Magnetization steps of spins 1 on a polyhedron of 12 triangles and 3 quadrilaterals

All 11 sites have spin s = 1. H = Σ J Sᵢ·Sⱼ over 24 bonds:
J = 1 on the path 1–2–…–11, 1–6, 1–8, 2–4, 2–6, 2–11, 3–10, 4–6, 4–7, 4–10, 5–7, 6–8, 7–9, 7–10, 8–11
Bound the lowest energy E(S) of each total spin. With M the total Sᶻ, which M are provably the ground state's in H − hM?

Bounds on E(S) are rounded outwards (lower ones down, upper ones up), and the largest ε is rounded up. Gaps, steps and percentages come from the printed numbers.

The polarized state has E(11) = 24×1 = 24. A magnon Σ uᵢS⁻ᵢ lowers this by ε if εuᵢ = Σⱼ J sⱼ(uᵢ − uⱼ). Here Σⱼ J sⱼ is 3 on {1,3,5,9,11}, 5 on {2,8,10} and 6 on {4,6,7}, which leads to ε(ε − 3)(ε³ − 15ε² + 68ε − 88)³ = 0. The largest ε is the top root of ε³ − 15ε² + 68ε − 88, just under 7.4893 (3-fold). With each spin split into 2s spins 1/2, magnons are bosons whose hard cores and SᶻSᶻ repulsion (J > 0) only raise the energy, so E(11 − k) ≥ 24 − 7.4893k, and ε is the saturation field.

For S = 3, split H − 2M into solvable pieces, whose minima add up to a lower bound. S(A) sums the spins on the sites A, and a ⊗ b → c gives the sizes of two spins and of their sum. M′ is a piece's own M:
  (1/12) S₂·S(1,3) − (1/6)M′ is least at 1 ⊗ 2 → 1: (1/12)×(−3) − (1/6)×1 = −5/12; likewise S₈·S(1,9) and S₁₀·S(3,9)
  (1/8) S₂·S(1,11) − (1/4)M′ is least at 1 ⊗ 2 → 1: (1/8)×(−3) − (1/4)×1 = −5/8; likewise S₂·S(3,11), S₈·S(1,11), S₈·S(9,11), S₁₀·S(3,11) and S₁₀·S(9,11)
  (7/24) S₂·S(4,6,11) is least at 1 ⊗ 3 → 2: (7/24)×(−4) = −7/6; likewise S₈·S(6,7,11) and S₁₀·S(4,7,11)
  (5/24) S₂·S(1,3,4,6,11) is least at 1 ⊗ 5 → 4: (5/24)×(−6) = −5/4; likewise S₈·S(1,6,7,9,11) and S₁₀·S(3,4,7,9,11)
  (1/12) S₁₁·S(2,8,10) is least at 1 ⊗ 3 → 2: (1/12)×(−4) = −1/3
  (1/4) S(1,2,6)² − (1/2)M′ is least at spin 0: (1/4)×0 − (1/2)×0 = 0; likewise S(1,6,8)², S(2,3,4)², S(3,4,10)², S(7,8,9)² and S(7,9,10)²
  (1/2) S(4,5,6,7)² − M′ is least at spin 0: (1/2)×0 − 1×0 = 0
  (1/12) S(1,11)·S(2,8) − (1/6)M′ is least at 2 ⊗ 2 → 1: (1/12)×(−5) − (1/6)×1 = −7/12; likewise S(2,10)·S(3,11) and S(8,10)·S(9,11)
Bonds in several pieces get their full J: 1/2 + 5/24 + 1/8 + 2×1/12 = 1 on 1–2; 2×1/2 = 1 on 1–6; 1/2 + 7/24 + 5/24 = 1 on 2–4; 7/24 + 5/24 + 2×1/8 + 3×1/12 = 1 on 2–11 (and bonds equivalent by symmetry). The pieces' fields total 2×1/2 + 2×1/4 + 3×1/6 = 2 on 1, 2, 3, 8, 9, 10; 1 + 2×1/2 = 2 on 4, 6, 7; 1 on 5; 6×1/4 + 3×1/6 = 2 on 11. The field missing on single spins costs at most 1×1 = 1. Subtract the squares' s(s+1) terms, 13. The sum is −3×5/12 − 6×5/8 − 3×7/6 − 3×5/4 − 1/3 − 3×7/12 − 1 − 13 = −85/3, so at M = S, E(S) ≥ −85/3 + 2S.

A moment bound minimizes ⟨H⟩ requiring only ⟨O†O⟩ ≥ 0 for spin polynomials O of a given degree, and that S² acts as S(S+1) in the moments used. From degree 2 it also uses two facts about a sector's lowest state: ⟨[H, Sᵢ·Sⱼ×Sₖ]⟩ = 0, and ⟨[O, [H, O]]⟩ ≥ 0 for O = Σ c Sᵢ·Sⱼ. At S = 3 the sizes are 16 (<0.1 s) and 329 (0.3 s) moments. Certified bounds on E(S), with the pieces retuned for each S:
S | multiplets | magnons ≥ | pieces ≥ | degree 1 ≥ | degree 2 ≥ | trial ≤
10 | 10 | 16.510 | 15.441 | 3.883 | 16.245 | 16.511
9 | 55 | 9.021 | 7.205 | −2.578 | 9.279 | 9.581
8 | 209 | 1.532 | −0.084 | −8.295 | 3.081 | 3.439
7 | 605 | −5.958 | −6.790 | −13.262 | −2.352 | −1.999
6 | 1397 | −13.447 | −12.000 | −17.467 | −7.014 | −6.682
5 | 2640 | −20.936 | −16.926 | −20.894 | −10.892 | −10.576
4 | 4125 | −28.426 | −20.250 | −23.528 | −13.951 | −13.649
3 | 5313 | −35.915 | −22.334 | −25.356 | −16.149 | −15.880
2 | 5500 | −43.404 | −24.000 | −26.231 | −17.498 | −17.140
1 | 4213 | −50.893 | −24.000 | −26.197 | −17.922 | −17.365
0 | 1585 | −58.383 | −24.000 | −24.937 | −17.550 | −17.135

Relative to the spectrum's width, about 24 + 17.365 = 41.365, the worst gaps to the trial energies are 99.7% for magnons (at S = 0), 17% for pieces (at S = 0), 31% for degree 1 (at S = 10) and 1.3% for degree 2 (at S = 1).

M = S is lowest wherever its trial energy − hS is below the lower bound − hS′ of every other spin S′. That proves these steps below saturation:
  M = 2 between h = −17.14 + 17.922 = 0.782 and −16.149 + 17.14 = 0.991
  M = 3 between h = −15.88 + 17.498 = 1.618 and −13.951 + 15.88 = 1.929
  M = 4 between h = −13.649 + 16.149 = 2.5 and −10.892 + 13.649 = 2.757
  M = 5 between h = −10.576 + 13.951 = 3.375 and −7.014 + 10.576 = 3.562
  M = 6 between h = −6.682 + 10.892 = 4.21 and −2.352 + 6.682 = 4.33
  M = 7 between h = −1.999 + 7.014 = 5.015 and 3.081 + 1.999 = 5.08
  M = 8 between h = 3.439 + 2.352 = 5.791 and 9.279 − 3.439 = 5.84
  M = 9 between h = 9.581 − 3.081 = 6.5 and 16.51 − 9.581 = 6.929
  M = 10 between h = 16.511 − 9.279 = 7.232 and 24 − 16.511 = 7.489
The widest of these, at 9/11 of the full M, spans 5.7% of the saturation field. The table leaves M = 0 and 1 undecided.